Completing the square for a cubic potential in four dimensions

(a) A particle in four dimensions has H = −∇² + V with V = 9r³ (ħ²/2m = 1). E₀ is its lowest energy. Bound E₀ from below by factorizing H, and from above by a trial state.
(b) E₀ is its lowest energy with angular momentum ℓ = 3. The rest is as in (a).

Bounds are rounded outwards (lower ones down, upper ones up). Gaps, and the percentages by which bounds miss, come from the rounded numbers as printed.

(a) The ground state has no node, so work among radial states. Here ∇²ψ = ψ″ + 3ψ′/r, with weight r³.

For real W(r), integrating ‖ψ′ + Wψ‖² by parts gives H = A†A + U, with A = d/dr + W and U = V + div W − W², where div W = W′ + 3W/r (it is enough to treat ψ that vanish near r = 0). As A†A ≥ 0, E₀ ≥ inf U, and a number lies under U if the difference can be written with no negative term.

With W = ar, U = 9r³ − a²r² + 4a, and inf U is largest near a = 3.25. For W = 10r/3,
  div W = 40/3 and W² = 100r²/9
  U = 9r³ − 100r²/9 + 40/3
  U − 54/5 = 9r³ − 100r²/9 + 38/15 = 9r(r − 5/6)² + (35/9)(r − 45/56)² + 149/6720 ≥ 0
so E₀ ≥ 54/5 = 10.8.

With W = kr + b + a/r, U = 9r³ − k²r² − 2bkr − 2ak − b² + 4k + (3b − 2ab)/r + (2a − a²)/r², and inf U is largest near a = 0.219, b = −0.941 and k = 4.18. For W = 17r/4 − 13/12 + 7/(24r),
  div W = 17 − 13/(4r) + 7/(12r²) and W² = 289r²/16 − 221r/24 + 263/72 − 91/(144r) + 49/(576r²)
  U = 9r³ − 289r²/16 + 221r/24 + 961/72 − 377/(144r) + 287/(576r²)
  r²(U − 281/25) = 9r⁵ − 289r⁴/16 + 221r³/24 + 3793r²/1800 − 377r/144 + 287/576 = (r − 2/5)²[9r(r − 5/6)² + (331/80)(r − 13/15)² + 1/6000] + 283r/18000 + 601/600000 ≥ 0
so E₀ ≥ 281/25 = 11.24.

Upper bound. The mean energy of any trial state is at least E₀. The state ψ = e^(−a²r²/2) has ⟨rⁿ⁺²⟩/⟨rⁿ⟩ = (n + 4)/(2a²) and ⟨r⟩ = 3√π/(4a), and kinetic energy 2a². So ⟨H⟩ = 2a² + 135√π/(8a³), which has a minimum near a = 1.86, and a = 11/6 gives E₀ ≤ 121/18 + 3645√π/1331 < 11.58.

So 11.24 ≤ E₀ ≤ 11.58, a gap of 2.9% of the zero-point energy. Numerically (uncertified) E₀ ≈ 11.535. On the same scale the lower bounds 10.80 and 11.24 miss it by 6.4% and 2.6%, and the upper by 0.39%. In the numerical state, and for the last W, ⟨A†A⟩ makes up 9% of E₀ − 281/25 and ⟨U − 281/25⟩ the other 91%.

(b) Writing ψ = r³Yf(r), with Y a spherical harmonic, makes f a radial function in 10 dimensions, with ∇²f = f″ + 9f′/r and weight r⁹.

For real W(r), integrating ‖f′ + Wf‖² by parts gives H = A†A + U, with A = d/dr + W and U = V + div W − W², where div W = W′ + 9W/r (it is enough to treat f that vanish near r = 0).

With W = ar, U = 9r³ − a²r² + 10a, and inf U is largest near a = 3.91. For W = 4r,
  div W = 40 and W² = 16r²
  U = 9r³ − 16r² + 40
  U − 65/2 = 9r³ − 16r² + 15/2 = (r − 6/5)²(9r + 4/5) + (24/5)(r − 23/20)² ≥ 0
so E₀ ≥ 65/2 = 32.5.

Upper bound. The state f = e^(−a²r²/2) has ⟨rⁿ⁺²⟩/⟨rⁿ⟩ = (n + 10)/(2a²) and ⟨r⟩ = 315√π/(256a), and kinetic energy 5a². So ⟨H⟩ = 5a² + 31185√π/(512a³), which has a minimum near a = 2.00, and a = 2 gives E₀ ≤ 20 + 31185√π/4096 < 33.495.

So 32.500 ≤ E₀ ≤ 33.495, a gap of 3.0% of the height above the bottom of the well. Numerically (uncertified) E₀ ≈ 33.4474. On the same scale the lower bound misses it by 2.8%, and the upper by 0.14%. In the numerical state, ⟨A†A⟩ makes up 4% of E₀ − 65/2 and ⟨U − 65/2⟩ the other 96%.